Relaxation rate of a birth–death process with pairwise autocatalysis

A count n = 0, 1, 2, … rises by one at rate b(n) = 3 + 0.2n(n − 1) (inflow + pairwise autocatalysis) and falls by one at rate d(n) = 0.1n(n − 1)(n − 2) + 0.5 min(n, 4) (three-body loss + service). Bound the generator's gap Δ, with no cut-off on n.

Bounds are rounded outwards (lower ones down, upper ones up), and the constant B in Hardy's inequality is rounded up. Percentages come from the printed bounds.

For any observable f, the differences f(n+1) − f(n) decay under a tridiagonal matrix whose row n is −d(n), a(n) = b(n) + d(n+1), −b(n+1). Constants drop out, so its lowest level is Δ. A positive trial vector with successive ratios v(n) gives Chen's Barta-type bound Δ ≥ inf κ(n), κ = a(n) − d(n)/v(n−1) − b(n+1)v(n).
With v = 1, κ = 0.3n² − 0.7n for n ≥ 4, and runs 0.5, 0.1, 0.3, 1.1, 2, 4, …. Its least value is at n = 1, so Δ ≥ 1/10.

From π(n+1)/π(n) = b(n)/d(n+1), the equilibrium π runs 0.0087, 0.052, 0.156, 0.253, 0.241, 0.163, 0.081, 0.032, 0.010, 0.0028, …, with median 4. Hardy's inequality gives Δ ≥ 1/(4B), where B is the largest product of a tail's probability and the resistance Σ1/(πb) between it and the median. From the unrounded π, the largest on each side are 0.2167 × 2.828 for n ≤ 2 and 0.2897 × 0.7681 for n ≥ 5. So Δ ≥ 1/(4 × 0.613) ≥ 0.407.

To force κ ≥ x, take p(n) = b(n+1)v(n) from the pivots p(n) = a(n) − x − b(n)d(n)/p(n−1):
n | b | d | a | p at x = 1.46, rounded down | at 1.48, up
0 | 3 | 0 | 3.5 | 2.04 | 2.02
1 | 3 | 0.5 | 4 | 1.8 | 1.78
2 | 3.4 | 1 | 5.5 | 2.15 | 2.11
3 | 4.2 | 2.1 | 8.6 | 3.03 | 2.94
4 | 5.4 | 4.4 | 13.4 | 4.09 | 3.84
5 | 7 | 8 | 21 | 5.84 | 4.94
6 | 9 | 14 | 32 | 8.96 | 5.02
7 | 11.4 | 23 | 47 | 16.2 | −6.71
8 | 14.2 | 35.6 | 66.6 | – | –
As p(7) ≥ b(8), continue with v = 1. Then κ(8 + j) − 1.46 ≥ 0.3j² + 4.1j + 12.14 ≥ 0, so Δ ≥ 1.46. The pivot −6.71 shows that a finite block has a level at or below 1.48, so Δ ≤ 1.48.

The same two tests, with x optimized:
pivots kept | tail v | Δ ≥ | Δ ≤ | width over the best upper bound | seconds
2 | 1 | 0.151 | 2.51 | 160% | 0.04
3 | 1 | 0.261 | 2.02 | 120% | 0.04
5 | 1 | 1.09 | 1.61 | 35% | 0.04
7 | 1 | 1.448 | 1.491 | 2.9% | 0.04
9 | 1 | 1.47039 | 1.4726 | 0.15% | 0.04
10 | 1 | 1.47110 | 1.47154 | 0.030% | 0.03
12 | 1 | 1.47125 | 1.47127 | 0.0014% | 0.04

So 1.47125 ≤ Δ ≤ 1.47127, a width of 0.0014% of the upper bound. Hardy reaches 28% of that bound, and v = 1 reaches 6.8%. The test function n has ⟨b⟩/Var n ≈ 5.52/2.45, about 1.53 times that bound (uncertified).